⁴⁶V in the f7/2–p3/2–p1/2–f5/2 shell model with a Gaussian force

⁴⁶V is modelled as three protons and three neutrons outside an inert ⁴⁰Ca core, in the finite basis of the orbits 0f7/2, 1p3/2, 1p1/2 and 0f5/2 at ε = 0, 2.1, 4 and 6.5 MeV. They interact only through the force v exp(−r₁₂²/b²), for oscillator orbitals of length b, with v = −36, −24, 12 and 60 MeV in triplet-even, singlet-even, triplet-odd and singlet-odd states. Bound the ground-state energy E, the lowest of 121,440 levels.

Bounds are rounded outwards (lower ones down, upper ones up). Gaps come from the printed numbers, and each set of other percentages is rounded to sum to 100%, counting any unlisted rest.

Some diagonal elements of the interaction V, in MeV:
f7/2–f7/2, J = 0…7: −1.21, 0.99, −0.30, −0.07, −0.06, −0.58, 0.05, −2.33
f7/2–p3/2, J = 2…5: 0.71, −0.61, −0.05, −2.30 (T = 0) and −0.73, 0.11, −0.15, 0.43 (T = 1)
p3/2–p3/2, J = 0…3: −1.33, −0.19, −0.18, −2.10
Between J = 0 pairs in f7/2, p3/2, p1/2, f5/2, V ≈ [−1.21, −0.49, −0.42, −1.80; −0.49, −1.33, −1.25, −0.50; −0.42, −1.25, −0.45, −0.26; −1.80, −0.50, −0.26, −0.69].

Average over all determinants of protons (f7/2)³, neutrons (f7/2)³. Pair counts times means of the unrounded V, isospin 0 then 1, are 5.0625·(−1.079) + 9.9375·(−0.093) for f7/2–f7/2. With Σε = 0, this centroid gives E ≤ −6.38.

H is the sum over 15 pairs of V + (ε₁ + ε₂)/5, whose lowest eigenvalues, with their (J, T), are at least −4.015 (1, 0), −3.031 (3, 0), −2.522 (0, 1) and −2.496 (2, 0). So E ≥ 15·(−4.015) ≥ −60.23. By Yang's bound one pair state holds at most 6·36/(2·40) = 27/10 pairs, so filling the multiplets gives E ≥ (81/10)·(−4.015) + (69/10)·(−3.031) ≥ −53.44.

Minimizing ⟨H⟩ over two-body density matrices that obey necessary conditions gives a lower bound. Coupled to good angular momentum, the matrix has 195 entries. D, Q and G require ⟨O†O⟩ ≥ 0 for O = aa, a†a† and a†a, and T1 and T2 require ⟨O†O + OO†⟩ ≥ 0 for a†a†a† and a†a†a, in blocks labelled by the rank and isospin of O. Where a row's optimum clearly violates a block not yet imposed, one is named.
conditions | blocks, largest size | E ≥ | gap | violated eigenvalue | time
D | 14, 8 | −60.23 | 591% | G(0, 1): −0.68 | 40 ms
DQ | 28, 8 | −60.23 | 591% | G(0, 1): −0.68 | 90 ms
DG | 30, 13 | −20.76 | 85% | T2(5/2, 1/2): −0.051 | 0.2 s
DQG | 44, 13 | −20.76 | 85% | T2(5/2, 1/2): −0.051 | 0.2 s
+T1 | 63, 61 | −20.76 | 85% | T2(5/2, 1/2): −0.051 | 2 s
+T2 | 84, 183 | −18.39 | 54% | – | 28 s
From above, Hartree–Fock (0.3 s) gives −12.43 and diagonalization (121,440 states, 22 s) gives −14.17. So −18.39 ≤ E ≤ −14.17 MeV, with the lower bound from the +T2 row, whose own certificate isn't printed. Gaps to that upper bound are shares of 7.79 MeV, the trial state's gain below the centroid.

In the trial state, the DQG certificate's squares make up its gap of 6.59 MeV (G 78%, D 22%). Of its 16 G blocks, these matter most. Listed, from unrounded values, are the lowest eigenvalue at the DQ optimum, the MeV lost if the block is dropped, its squares' value in the trial state, and the main transitions in its leading square.
block | eigenvalue | loss | value | transitions
(0, 1) | −0.68 | 5.5 | 0.004 | 37% f5/2→f5/2, 36% f7/2→f7/2, 18% p3/2→p3/2
(1, 1) | −0.12 | 2.8 | 1.31 | 43% f5/2→f7/2, 16% f7/2→f7/2, 10% p3/2→p3/2
(1, 0) | −0.68 | 1.8 | 0.73 | 35% f5/2→f7/2, 33% f5/2→f5/2, 13% p1/2→p3/2
(3, 0) | −0.62 | 0.69 | 0.75 | 31% f5/2→f5/2, 15% f7/2→f7/2, 13% f5/2→p1/2
(2, 1) | −0.68 | 0.49 | 0.42 | 21% f5/2→f7/2, 18% p1/2→p3/2, 17% p3/2→f7/2
(3, 1) | −0.62 | 0.35 | 1.29 | 20% f5/2→f7/2, 20% p3/2→p3/2, 17% p1/2→f7/2
(5, 0) | −0.56 | 0.19 | 0.34 | 53% f5/2→f7/2, 23% f7/2→f7/2, 21% f5/2→f5/2
(2, 0) | −0.62 | 0.18 | 0.20 | 33% f5/2→p3/2, 22% f5/2→p1/2, 15% f5/2→f7/2

The orbits' occupations (uncertified), and the number of pairs in the fullest J = 0 isotriplet, with I the total spin:
optimum | f7/2 | p3/2 | p1/2 | f5/2 | pairs | ⟨I²⟩
DQ | 2.45 | 1.38 | 0.65 | 1.52 | <0.001 | −200.3
DQG | 3.90 | 1.13 | 0.40 | 0.57 | 1.56 | 2.2
+T1 | 3.90 | 1.13 | 0.40 | 0.57 | 1.56 | 2.2
+T2 | 4.21 | 1.03 | 0.30 | 0.46 | 1.39 | 3.4
Hartree–Fock | 4.36 | 1.10 | 0.27 | 0.27 | 0.40 | 47.3
diagonalization | 4.86 | 0.64 | 0.17 | 0.32 | 0.94 | 56.0

With ⟨H⟩ ≤ −14.17 added, the last rung proves that the lowest state has, on average, 1.23 to 5.92 nucleons in f7/2, 0.00 to 3.82 in p3/2, 0.00 to 1.77 in p1/2 and 0.00 to 1.75 in f5/2. So f7/2 holds at least 0.08 fewer than the 6 of simple filling.